A lower bound worked in full for HSB⁺, (3e, 3o)

The model geometry is Cs, with these bond lengths in Å: B–S 1.70; S–H 1.38. Angle: H–S–B 86°. H is the Coulomb Hamiltonian of 3 electrons in the 3 natural orbitals of a ²A′ CASSCF/cc-pVDZ solution, with 9 inner orbitals (8 a′, 1 a″) kept full.

Orbitals (Cs labels; main atomic weights):
1 (a″): π(B–S); S 3p 76%, B 2p 23%
2 (a′): on B; B 2s 49%, B 2p 47%
3 (a″): π*(B–S); B 2p 69%, S 3p 23%

With E_pq = Σ_σ a†_pσ a_qσ, and leaving out the constant energy of the nuclei and inner orbitals, H = Σ h_pq E_pq + ½ Σ (pq|rs)(E_pq E_rs − δ_qr E_ps). The integrals below, rounded to whole millihartrees (mEh), define this finite model, whose lower bounds say nothing about the continuum. Those not related to them by permutation symmetry are zero.
h₁₁ = −1394, h₂₂ = −1318, h₃₃ = −1138, h₁₃ = −16
(11|11) = 426, (22|22) = 558, (33|33) = 417, (11|22) = 284, (11|33) = 380, (22|33) = 377
(12|12) = 9, (13|13) = 95, (23|23) = 35
(11|13) = −48, (12|23) = 15, (13|22) = 84, (13|33) = 17

Enclose its lowest doublet energy E by a trial state and a certificate short enough to check.

Energy bounds are rounded outwards (lower ones down, upper ones up), and floors on eigenvalues and the certificate's constant are rounded down. Gaps come from the printed energies.

The determinant Φ with occupations |210⟩ has E₀ = 2h₁₁ + h₂₂ + (11|11) + 2(11|22) − (12|12) = −3121. These orthogonal functions have its spin:
E₃₁²Φ/2, with coupling to Φ (13|13) = 95, lies −2h₁₁ + 2h₃₃ − (11|11) + (33|33) − 2(11|22) + 2(22|33) + (12|12) − (23|23) = 663 above it
E₃₂E₂₁Φ, with squared norm 2 and coupling to Φ h₁₃ + (11|13) + (12|23) + (13|22) = 35
On Φ and these, H − E₀ has the lower triangle [0; 95, 663; 35, 55, 590]. The coefficients 1, −0.14, −0.04 give E ≤ −3121 − 14.8452/1.0228 ≤ −3135.51. Full CI, which is numerically exact, gives E ≤ −3136.040, so the correlation energy E₀ − E is 15.040 mEh.

On 3 electrons, H is a sum over pairs of K = (h + h′)/2 + v, where h and h′ act on the pair's two electrons and v is their repulsion. A doublet has on average 1.5 singlet and 1.5 triplet pairs. Each costs at least K's lowest eigenvalue for its spin (the D condition). The normalized pair 11 has 2×(−1394)/2 + 426 = −968.0, and 12 has (−1394 − 1318)/2 + 284 ± 9. Here are K's blocks, as rounded lower triangles, each with a floor on its eigenvalues that was proved by exact elimination.
Singlet 11, 13, 22, 33: [−968.0; −79.2, −791.0; 9.0, 21.2, −760.0; 95.0, 12.7, 35.0, −721.0] ≥ −1027.0
Singlet 12, 23: [−1063.0; 91.0, −816.0] ≥ −1093.0
Triplet 12, 23: [−1081.0; −61.0, −886.0] ≥ −1098.6
Triplet 13: −981.0
So E ≥ −1.5×1093.0 − 1.5×1098.6 = −3287.4, a gap of 1006% of the correlation energy.

Holes give the Q condition. The full shell has the Fock elements F₁₁ = −1394 + 426 + 2×284 − 9 + 2×380 − 95 = 256, F₂₂ = −1318 + 558 + 2×284 − 9 + 2×377 − 35 = 518, F₃₃ = −1138 + 417 + 2×380 − 95 + 2×377 − 35 = 663 and F₁₃ = 106, and the energy tr(h + F) = −2413. Its 3 holes have −F for h and the same repulsion, and form 1.5 singlet and 1.5 triplet pairs.
Singlet 11, 13, 22, 33: [170.0; −142.8, 15.5; 9.0, 21.2, 40.0; 95.0, −50.9, 35.0, −246.0] ≥ −272.1
Singlet 12, 23: [−94.0; 46.0, −178.5] ≥ −198.8
Triplet 12, 23: [−112.0; −16.0, −248.5] ≥ −250.4
Triplet 13: −174.5
So E ≥ −2413 − 1.5×272.1 − 1.5×250.4 ≥ −3196.8, a gap of 404%.

Subtracting squares first does better. Let γ_pq = ⟨E_pq⟩ and Γ_pq,rs = Σ_στ ⟨a†_pσ a†_qτ a_sτ a_rσ⟩ = Γ_qp,sr = Γ_rs,pq in a real state, so that ⟨H⟩ = Σ h_pq γ_pq + ½ Σ (pr|qs) Γ_pq,rs. ‖B‖² is ⟨B†B⟩ summed over any spin components, P†_pq = a†_p↑a†_q↓ + a†_q↑a†_p↓ (one term if p = q), and σ_pq = a†_p σ a_q with Pauli's matrices.
s₁ = ‖P†₂₂ + 0.02P†₁₁‖² = 1.0004 − 0.0004γ₁₁ − γ₂₂ + 0.0002Γ₁₁,₁₁ + 0.5Γ₂₂,₂₂ + 0.02Γ₁₁,₂₂
s₂ = ‖P†₁₃ − 0.82P†₁₁ − 0.12P†₃₃‖² = 2.6868 − 1.6724γ₁₁ − 1.0144γ₃₃ + 1.88γ₁₃ + 0.3362Γ₁₁,₁₁ + Γ₁₃,₁₃ + Γ₁₃,₃₁ + 0.0072Γ₃₃,₃₃ − 1.64Γ₁₁,₁₃ + 0.0984Γ₁₁,₃₃ − 0.24Γ₁₃,₃₃
s₃ = ‖σ₁₃ + 0.23σ₃₃ − 0.14σ₃₁ − 0.08σ₂₂‖² = 0.0588γ₁₁ + 0.0192γ₂₂ + 3.1587γ₃₃ − 0.1932γ₁₃ − 2.0392Γ₁₃,₁₃ − 1.0196Γ₁₃,₃₁ − 0.0192Γ₂₂,₂₂ + 0.0368Γ₂₃,₂₃ + 0.0736Γ₂₃,₃₂ − 0.1587Γ₃₃,₃₃ + 0.84Γ₁₁,₃₃ + 0.2752Γ₁₂,₂₃ + 0.1376Γ₁₂,₃₂ − 1.1868Γ₁₃,₃₃
s₄ = ‖σ₃₃ − 0.22σ₁₃ + 0.03σ₃₁ + 0.01σ₂₂‖² = 0.0027γ₁₁ + 0.0003γ₂₂ + 3.1452γ₃₃ + 0.18γ₁₃ − 0.0986Γ₁₃,₁₃ − 0.0493Γ₁₃,₃₁ − 0.0003Γ₂₂,₂₂ − 0.02Γ₂₃,₂₃ − 0.04Γ₂₃,₃₂ − 3Γ₃₃,₃₃ + 0.0396Γ₁₁,₃₃ + 0.0076Γ₁₂,₂₃ + 0.0038Γ₁₂,₃₂ + 1.14Γ₁₃,₃₃

In ⟨H⟩ − 233.2s₁ − 150.9s₂ − 85.4s₃ − 8.5s₄, these coefficients change:
constant: −1.0004×233.2 − 2.6868×150.9 ≥ −638.74
γ₁₁: −1394 + 0.0004×233.2 + 1.6724×150.9 − 0.0588×85.4 − 0.0027×8.5 ≈ −1146.59
γ₂₂: −1318 + 233.2 − 0.0192×85.4 − 0.0003×8.5 ≈ −1086.44
γ₃₃: −1138 + 1.0144×150.9 − 3.1587×85.4 − 3.1452×8.5 ≈ −1281.41
γ₁₃: −32 − 1.88×150.9 + 0.1932×85.4 − 0.18×8.5 ≈ −300.72
Γ₁₁,₁₁: 213 − 0.0002×233.2 − 0.3362×150.9 ≈ 162.22
Γ₁₃,₁₃: 380 − 150.9 + 2.0392×85.4 + 0.0986×8.5 ≈ 404.09
Γ₁₃,₃₁: 95 − 150.9 + 1.0196×85.4 + 0.0493×8.5 ≈ 31.59
Γ₂₂,₂₂: 279 − 0.5×233.2 + 0.0192×85.4 + 0.0003×8.5 ≈ 164.04
Γ₂₃,₂₃: 377 − 0.0368×85.4 + 0.02×8.5 ≈ 374.03
Γ₂₃,₃₂: 35 − 0.0736×85.4 + 0.04×8.5 ≈ 29.05
Γ₃₃,₃₃: 208.5 − 0.0072×150.9 + 0.1587×85.4 + 3×8.5 ≈ 246.47
Γ₁₁,₁₃: −96 + 1.64×150.9 ≈ 151.48
Γ₁₁,₂₂: 9 − 0.02×233.2 ≈ 4.34
Γ₁₁,₃₃: 95 − 0.0984×150.9 − 0.84×85.4 − 0.0396×8.5 ≈ 8.08
Γ₁₂,₂₃: 30 − 0.2752×85.4 − 0.0076×8.5 ≈ 6.43
Γ₁₂,₃₂: 168 − 0.1376×85.4 − 0.0038×8.5 ≈ 156.22
Γ₁₃,₃₃: 34 + 0.24×150.9 + 1.1868×85.4 − 1.14×8.5 ≈ 161.88
Sharing each, unrounded, among its equal moments gives new integrals, and a new K.
Singlet 11, 13, 22, 33: [−822.14; 0.79, −778.32; 4.34, 21.21, −758.36; 8.08, 8.14, 35.00, −788.48] ≥ −824.37
Singlet 12, 23: [−823.51; 6.14, −780.85] ≥ −824.39
Triplet 12, 23: [−841.51; 0.29, −838.96] ≥ −841.55
Triplet 13: at least −841.51
So E ≥ −638.74 − 1.5×824.39 − 1.5×841.55 = −3137.65, a gap of 11%, and with the short trial state −3137.65 ≤ E ≤ −3135.51.

What each square buys, with the weights optimized afresh each time:
square | E ≥ with those up to it | E ≥ with all but it
s₁ | −3221.2 | −3245.6
s₂ | −3159.9 | −3221.1
s₃ | −3142.0 | −3159.9
s₄ | −3137.7 | −3142.0

A semidefinite program over all squares of aa, a†a† and a†a (DQG) certifies −3136.828 (a gap of 5.2%, in 0.01 s). Adding T1 and T2′, the sums of two squares of cubic operators whose three-electron terms cancel, gives −3136.041 (exact but for rounding).